He in a trap: bounding the mean distance between the electrons from both sides by a moment bootstrap

Electrons 1 and 2 move around a fixed nucleus of charge 2. Their distances from it are a and b, and from each other u, and ∇ acts on the coordinates of both. A harmonic trap of frequency 0.6 pulls both towards the nucleus. E is the ground-state energy. In atomic units
  H = −∇²/2 + V, with V = −2/a − 2/b + 1/u + 9a²/50 + 9b²/50.
Take it as known from a trial state that E ≤ −2.5519. The trial state's other means are not bounds, however. The task is to bound the mean distance between the electrons in the exact state, without a basis set.

Use Hylleraas's coordinates s = a + b, t = a − b and u. Let p = ab, and let c = (a² + b² − u²)/(2ab) be the cosine of the angle at the nucleus. So V = 1/u − 2s/p + 9s²/100 + 9t²/100, and the configurations are |t| ≤ u ≤ s. The lowest state is unique and has no nodes, so it is a function of s, t and u that is even in t. With Δ = ∇²,
  |∇s|² = 2, |∇t|² = 2, |∇u|² = 2, ∇s·∇t = 0, ∇s·∇u = s(1 − c)/u, ∇t·∇u = t(1 + c)/u, Δs = 2s/p, Δt = −2t/p, Δu = 4/u.
The quantity to bound is the mean of O = u. In the trial state, which comes from a large variational calculation, this mean is about 1.22 (computed).

Let ψ be the lowest state, ⟨X⟩ the mean of X with weight |ψ|², and g = ∇ ln ψ. For any function f, ⟨f(H − E)⟩ = 0, which after integrating by parts reads
  ⟨f|g|²/2 + f(V − E) − Δf/4⟩ = 0.
For any vector field Y, integrating by parts gives
  ⟨Y·g + div Y/2⟩ = 0,
where div(h∇v) = ∇h·∇v + hΔv. Here Y and ∇f must stay bounded near the charges, have no jumps, and grow at most like a power, so that no boundary term is left. The bootstrap keeps a few of these identities, forgets that they come from a wave function, and allows any probability distribution of the configuration and of g that satisfies them. The bound is the most extreme mean of any allowed distribution. An identity that this distribution already satisfies can't improve it alone. One that it violates may not either, if other distributions tie with it. To prove a bound, add the identities with multipliers, so that f and Y become sums, and κ multiplies the virial theorem, ⟨|g|²/2 − V′/2⟩ = 0, where V′ is the derivative of V with respect to a dilation, which multiplies each term by its degree in length. Completing the square in g gives
  ⟨f(V − E) − κV′/2 − Δf/4 + div Y/2 − |Y|²/(2(f + κ))⟩ ≤ 0, provided that f ≥ 0 and f + κ ≥ 0.
As f ≥ 0, this stays true with E raised to −2.5519. Call the function in these brackets U. Then if O + U ≥ C everywhere, ⟨O⟩ ≥ C, and if O − U ≤ C everywhere, ⟨O⟩ ≤ C. “Proved” means that this was verified rigorously for all configurations by Bernstein subdivision. Proved bounds are rounded outwards. Limits are for ε → 0⁺, and a vanishing probability can still add to a mean that is large there. The distributions are rounded, so they meet even the kept identities only to within about 3% of their terms.

Each round scans a list of 25 simple identities for single additions, taking each f with its matching Y. It also looks for groups, by adding all the identities up to some degree and, if they gain, dropping the least useful in turn. It sets aside additions that gain too little, are numerically doubtful, or would bring more than 8 new identities or 18 in all. Of the rest it keeps the one with the largest estimate of ln(old gap/new gap)/(n + 1), even if another has a better bound. Here n is the number of identities added, and the gap is to the trial state's mean of O. Any other additions shown are picked afterwards, and only if their bounds are worse and don't nearly tie. The tests on the distributions also come afterwards, and play no part in the choice.

First the lower bound. Start with (1) and (2):
  (1) f = 1: ⟨|g|²⟩/2 + ⟨1/u⟩ − 2⟨s/p⟩ + 9⟨s²⟩/100 + 9⟨t²⟩/100 − E = 0.
  (2) Y = ∇s: ⟨∇s·g⟩ + ⟨s/p⟩ = 0.
With f = 0.5 and Y = ∇s, ⟨O⟩ ≥ 0.71 is proved.
The allowed distribution with the smallest ⟨O⟩ is about this one (computed), which no wave function has:
  probability 1 at s = 0.98, t = 0, u = 0.74 (98° apart as seen from the nucleus), with g = −2∇s

Round 1. Some of the candidate identities, tested on this distribution with E = −2.5519:
  (3) Y = ∇u: ⟨∇u·g⟩ + 2⟨1/u⟩ = 0.
    Here the left side is −3.02 + 2.70 ≈ −0.32.
  (4) Y = u∇u: ⟨u∇u·g⟩ + 3 = 0.
    Here the left side is −2.24 + 3.00 ≈ 0.76.
  (5) f = s: ⟨s|g|²⟩/2 + ⟨s/u⟩ − ⟨s/p⟩/2 − 2⟨s²/p⟩ + 9⟨s³⟩/100 + 9⟨st²⟩/100 − E⟨s⟩ = 0.
    Here the left side is 3.92 + 1.32 − 2.04 − 8.00 + 0.08 + 0 + 2.50 ≈ −2.22.
  (6) The virial theorem, from ⟨[H, G]⟩ = 0 for the generator G of dilations: ⟨|g|²⟩/2 + ⟨1/u⟩/2 − ⟨s/p⟩ − 9⟨s²⟩/100 − 9⟨t²⟩/100 = 0.
    Here the left side is 4.00 + 0.68 − 4.08 − 0.09 + 0 ≈ 0.51.
  (7) Y = s∇s: ⟨s∇s·g⟩ + 1 + ⟨s²/p⟩ = 0.
    Here the left side is −3.92 + 1.00 + 4.00 ≈ 1.08.
Adding identities to those kept so far would give (computed):
  (3), (4), (5), (6) and (7): ⟨O⟩ ≥ 1.06
  (4): ⟨O⟩ ≥ 0.76
  (3): ⟨O⟩ ≥ 0.74
  (6): ⟨O⟩ ≥ 0.81
Keep (3), (4), (5), (6) and (7). Leaving one of them out would give, for example (computed):
  (3), (4), (5) and (6) alone: ⟨O⟩ ≥ 0.96
  (3), (4), (5) and (7) alone: ⟨O⟩ ≥ 0.91
With f = 0.025 + 0.29s, Y = (0.6 + 0.6s)∇s + (0.16u − 0.11)∇u and κ = 0.4, ⟨O⟩ ≥ 1.053 is proved.
The allowed distribution with the smallest ⟨O⟩ is about this one (computed), which no wave function has:
  probability 0.54 at s = 1.58, t = 0, u = 0.89 (69° apart as seen from the nucleus), with g = −1.75∇s − 0.037∇u
  probability 0.34 at s = 1.58, t = 0, u = 1.58 (in line on opposite sides of the nucleus), with g = −1.75∇s − 0.16∇u
  probability 0.12 at s = 0.55, t = 0.33, u = 0.33 (in line on the same side of the nucleus), with g = −1.59∇s + 0.098∇u

Round 2. Some of the candidate identities, tested on this distribution with E = −2.5519:
  (8) f = u: ⟨u|g|²⟩/2 − ⟨1/u⟩ + 1 − 2⟨su/p⟩ + 9⟨s²u⟩/100 + 9⟨t²u⟩/100 − E⟨u⟩ = 0.
    Here the left side is 3.57 − 1.19 + 1.00 − 6.05 + 0.23 + 0.0004 + 2.70 ≈ 0.26.
  (9) Y = u∇s: ⟨u∇s·g⟩ + ⟨s(1 − c)/u⟩/2 + ⟨su/p⟩ = 0.
    Here the left side is −3.88 + 0.64 + 3.03 ≈ −0.21.
  (10) Y = t∇t: ⟨t∇t·g⟩ + 1 − ⟨t²/p⟩ = 0.
    Here the left side is 0.008 + 1.00 − 0.27 ≈ 0.74.
  (11) Y = s∇u: ⟨s∇u·g⟩ + ⟨s(5 − c)/u⟩/2 = 0.
    Here the left side is −3.78 + 3.64 ≈ −0.14.
Adding identities to those kept so far would give (computed):
  (11): ⟨O⟩ ≥ 1.061
  (10): ⟨O⟩ ≥ 1.073
  (8), (9), (10) and (11): ⟨O⟩ ≥ 1.109
  (9): ⟨O⟩ ≥ 1.064
  (8) and (9): ⟨O⟩ ≥ 1.084
Keep (8), (9), (10) and (11). Leaving one of them out would give, for example (computed):
  (8), (9) and (10) alone: ⟨O⟩ ≥ 1.100
  (8), (9) and (11) alone: ⟨O⟩ ≥ 1.085
With f = 0.004 + 0.514s − 0.34u, Y = (0.667 + s − 0.6u)∇s + 0.05t∇t + (−0.227 − 0.06s + 0.2u)∇u and κ = 0.4, ⟨O⟩ ≥ 1.105 is proved.
The allowed distribution with the smallest ⟨O⟩ is about this one (computed), which no wave function has:
  probability 0.693 at s = 1.53, t = 0, u = 0.85 (67° apart as seen from the nucleus), with g = −1.87∇s + 0.17∇u
  probability 0.24 at s = 2.04, t = 1.31, u = 2.04 (in line on opposite sides of the nucleus), with g = −1.95∇s − 0.086∇t − 0.077∇u
  probability 0.04 at s = 0.47, t = 0.37, u = 0.37 (in line on the same side of the nucleus), with g = −1.76∇s − 0.036∇t + 0.35∇u
  probability 0.027 at s = 1.5, t = 0.7, u = 0.7 (in line on the same side of the nucleus), with g = −1.86∇s − 0.037∇t + 0.19∇u
  probability 0.033ε² at s = ε + ε², t = ε, u = ε (both at the nucleus, in line on the same side of the nucleus), with g = −1.65∇s + 0.562∇u

Round 3. Some of the candidate identities, tested on this distribution with E = −2.5519:
  (12) f = u²: ⟨u²|g|²⟩/2 − 3 + ⟨u⟩ − 2⟨su²/p⟩ + 9⟨s²u²⟩/100 + 9⟨t²u²⟩/100 − E⟨u²⟩ = 0.
    Here the left side is 5.76 − 3.00 + 1.11 − 9.62 + 0.48 + 0.15 + 3.87 ≈ −1.25.
  (13) Y = u²∇u: ⟨u²∇u·g⟩ + 4⟨u⟩ = 0.
    Here the left side is −4.91 + 4.45 ≈ −0.46.
  (14) f = su: ⟨su|g|²⟩/2 + ⟨s(c − 3)/u⟩/2 + ⟨s⟩ − ⟨su/p⟩/2 − 2⟨s²u/p⟩ + 9⟨s³u⟩/100 + 9⟨st²u⟩/100 − E⟨su⟩ = 0.
    Here the left side is 7.1 − 2.2 + 1.6 − 1.8 − 11.9 + 0.6 + 0.2 + 4.9 ≈ −1.5.
  (15) Y = s²∇s: ⟨s²∇s·g⟩ + 2⟨s⟩ + ⟨s³/p⟩ = 0.
    Here the left side is −10.1 + 3.2 + 8.0 ≈ 1.1.
  (16) Y = s²∇u: ⟨s²∇u·g⟩ + ⟨s²(3 − c)/u⟩ = 0.
    Here the left side is −6.84 + 7.17 ≈ 0.33.
  (17) Y = tu∇t: ⟨tu∇t·g⟩ + ⟨t²(1 + c)/u⟩/2 + ⟨u⟩ − ⟨t²u/p⟩ = 0.
    Here the left side is −0.10 + 0.03 + 1.11 − 1.49 ≈ −0.45.
  (18) Y = su∇s: ⟨su∇s·g⟩ + ⟨s²(1 − c)/u⟩/2 + ⟨u⟩ + ⟨s²u/p⟩ = 0.
    Here the left side is −7.38 + 1.08 + 1.11 + 5.94 ≈ 0.75.
Adding identities to those kept so far would give (computed):
  (12), (13), (14), (15) and (16): ⟨O⟩ ≥ 1.174
  (17): ⟨O⟩ ≥ 1.111
  (16): ⟨O⟩ ≥ 1.110
  (18): ⟨O⟩ ≥ 1.111
Keep (12), (13), (14), (15) and (16). Leaving one of them out would give, for example (computed):
  (12), (13), (14) and (16) alone: ⟨O⟩ ≥ 1.145
  (12), (13), (14) and (15) alone: ⟨O⟩ ≥ 1.160
With f = 0.0117 + 0.403s − 0.39u + 0.13su − 0.117u², Y = (0.656 + 0.8s − 0.7u + 0.08s²)∇s + 0.09t∇t + (−0.278 − 0.14s + 0.347u + 0.04s² − 0.11u²)∇u and κ = 0.4, ⟨O⟩ ≥ 1.171 is proved.
One more round was tried, but did not end in a better proved bound.

Now the upper bound. Start with (1) and (2).
With f = 1.5 and Y = 3∇s, ⟨O⟩ ≤ 3.7 is proved.
The allowed distribution with the largest ⟨O⟩ is about this one (computed), which no wave function has:
  probability 1 at s = 3.6, t = 0, u = 3.6 (in line on opposite sides of the nucleus), with g = −2∇s
  probability 1.4ε at s = 1 + ε, t = 1, u = 1 (electron 2 at the nucleus, in line on the same side of the nucleus), with g = −2∇s

Round 1. Some of the candidate identities, tested on this distribution with E = −2.5519:
  (3) as above.
    Here the left side is −4.00 + 0.56 ≈ −3.44.
  (8) as above.
    Here the left side is 14.4 − 0.3 + 1.0 − 13.6 + 4.2 + 0 + 9.2 ≈ 14.9.
  (10) as above.
    Here the left side is 0 + 1.00 − 2.80 ≈ −1.80.
  (4) as above.
    Here the left side is −14.4 + 3.0 ≈ −11.4.
  (9) as above.
    Here the left side is −14.4 + 1.0 + 6.8 ≈ −6.6.
Adding identities to those kept so far would give (computed):
  (3): ⟨O⟩ ≤ 2.51
  (4): ⟨O⟩ ≤ 2.50
  (3), (8) and (10): ⟨O⟩ ≤ 1.76
  (9): no gain (meaning under about 1% of what is left to gain)
Keep (3), (8) and (10). Leaving one of them out would give, for example (computed):
  (3) and (8) alone: ⟨O⟩ ≤ 2.51
  (3) and (10) alone: ⟨O⟩ ≤ 2.28
With f = 0.99 + 0.14u and Y = 2∇s − 0.3t∇t − 0.26∇u, ⟨O⟩ ≤ 1.77 is proved.

Round 2. Some of the candidate identities:
  (19) f = s²: ⟨s²|g|²⟩/2 − 1 + ⟨s²/u⟩ − ⟨s²/p⟩ − 2⟨s³/p⟩ + 9⟨s⁴⟩/100 + 9⟨s²t²⟩/100 − E⟨s²⟩ = 0.
Adding identities to those kept so far would give (computed):
  (6): ⟨O⟩ ≤ 1.59
  (15) and (19): ⟨O⟩ ≤ 1.49
  (11): ⟨O⟩ ≤ 1.74
  (5) and (7): ⟨O⟩ ≤ 1.57
Keep (15) and (19). Leaving one of them out would give, for example (computed):
  (19) alone: no gain
With f = 0.68 + 0.2u + 0.106s² and Y = (1.51 + 0.3s²)∇s − 0.3t∇t − 0.24∇u, ⟨O⟩ ≤ 1.5 is proved.
The allowed distribution with the largest ⟨O⟩ is about this one (computed), which no wave function has:
  probability 0.342 at s = 1.46, t = 0, u = 1.46 (in line on opposite sides of the nucleus), with g = −1.79∇s + 0.2∇u
  probability 0.31 at s = 2.04, t = 0, u = 2.04 (in line on opposite sides of the nucleus), with g = −1.8∇s + 0.16∇u
  probability 0.29 at s = 1.26, t = 0.91, u = 0.91 (in line on the same side of the nucleus), with g = −1.93∇s + 0.26∇t + 0.23∇u
  probability 0.058 at s = 3.6, t = 0, u = 1.6 (53° apart as seen from the nucleus), with g = −2.27∇s + 0.1∇u
  probability 0.23ε² at s = ε + ε², t = 0, u = ε² (both at the nucleus, in the same direction from the nucleus), with g = −2.22∇s + 0.35∇u

Round 3. Some of the candidate identities, tested on this distribution with E = −2.5519:
  (17) as above.
    Here the left side is 0.24 + 0.26 + 1.49 − 1.15 ≈ 0.84.
  (6) as above.
    Here the left side is 3.14 + 0.49 − 3.53 − 0.29 − 0.02 ≈ −0.21.
  (20) Y = t²∇u: ⟨t²∇u·g⟩ + ⟨t²(3 + c)/u⟩ = 0.
    Here the left side is 0.24 + 1.06 ≈ 1.30.
  (5) as above.
    Here the left side is 5.4 + 1.2 − 1.8 − 10.5 + 0.6 + 0.03 + 4.4 ≈ −0.7.
  (7) as above.
    Here the left side is −6.00 + 1.00 + 5.26 ≈ 0.26.
Adding identities to those kept so far would give (computed):
  (17): ⟨O⟩ ≤ 1.434
  (6): ⟨O⟩ ≤ 1.475
  (20): ⟨O⟩ ≤ 1.422
  (5) and (7): ⟨O⟩ ≤ 1.450
Keep (20). With f = 0.82 + 0.19u + 0.107s² and Y = (1.8 + 0.3s²)∇s − 0.28t∇t + (0.07t² − 0.31)∇u, ⟨O⟩ ≤ 1.43 is proved.
The allowed distribution with the largest ⟨O⟩ is about this one (computed), which no wave function has:
  probability 0.615 at s = 1.8, t = 0.8, u = 1.8 (in line on opposite sides of the nucleus), with g = −1.84∇s + 0.15∇t + 0.18∇u
  probability 0.3 at s = 1.04, t = 0.63, u = 0.63 (in line on the same side of the nucleus), with g = −2.01∇s + 0.17∇t + 0.27∇u
  probability 0.085 at s = 3.31, t = 0, u = 1.56 (56° apart as seen from the nucleus), with g = −2.22∇s + 0.14∇u
  probability 0.099ε² at s = ε + ε², t = 0, u = ε² (both at the nucleus, in the same direction from the nucleus), with g = −2.2∇s + 0.38∇u

Round 4. Some of the candidate identities, tested on this distribution with E = −2.5519:
  (12) as above.
    Here the left side is 7.0 − 3.0 + 1.4 − 13.0 + 0.8 + 0.1 + 5.9 ≈ −0.8.
  (9) as above.
    Here the left side is −5.01 + 0.66 + 4.37 ≈ 0.02.
  (21) Y = u²∇s: ⟨u²∇s·g⟩ + ⟨s(1 − c)⟩ + ⟨su²/p⟩ = 0.
    Here the left side is −7.99 + 2.34 + 6.49 ≈ 0.84.
  (6) as above.
    Here the left side is 3.37 + 0.49 − 3.63 − 0.29 − 0.05 ≈ −0.11.
Adding identities to those kept so far would give (computed):
  (9): no gain
  (12) and (21): ⟨O⟩ ≤ 1.319
  (6): ⟨O⟩ ≤ 1.419
Keep (12) and (21). Leaving one of them out would give, for example (computed):
  (12) alone: ⟨O⟩ ≤ 1.415
  (21) alone: ⟨O⟩ ≤ 1.396
With f = 0.564 + 0.2u + 0.049s² + 0.11u² and Y = (1.25 + 0.15s² + 0.27u²)∇s − 0.26t∇t + (0.1t² − 0.18)∇u, ⟨O⟩ ≤ 1.322 is proved.

Together, 1.171 ≤ ⟨O⟩ ≤ 1.322.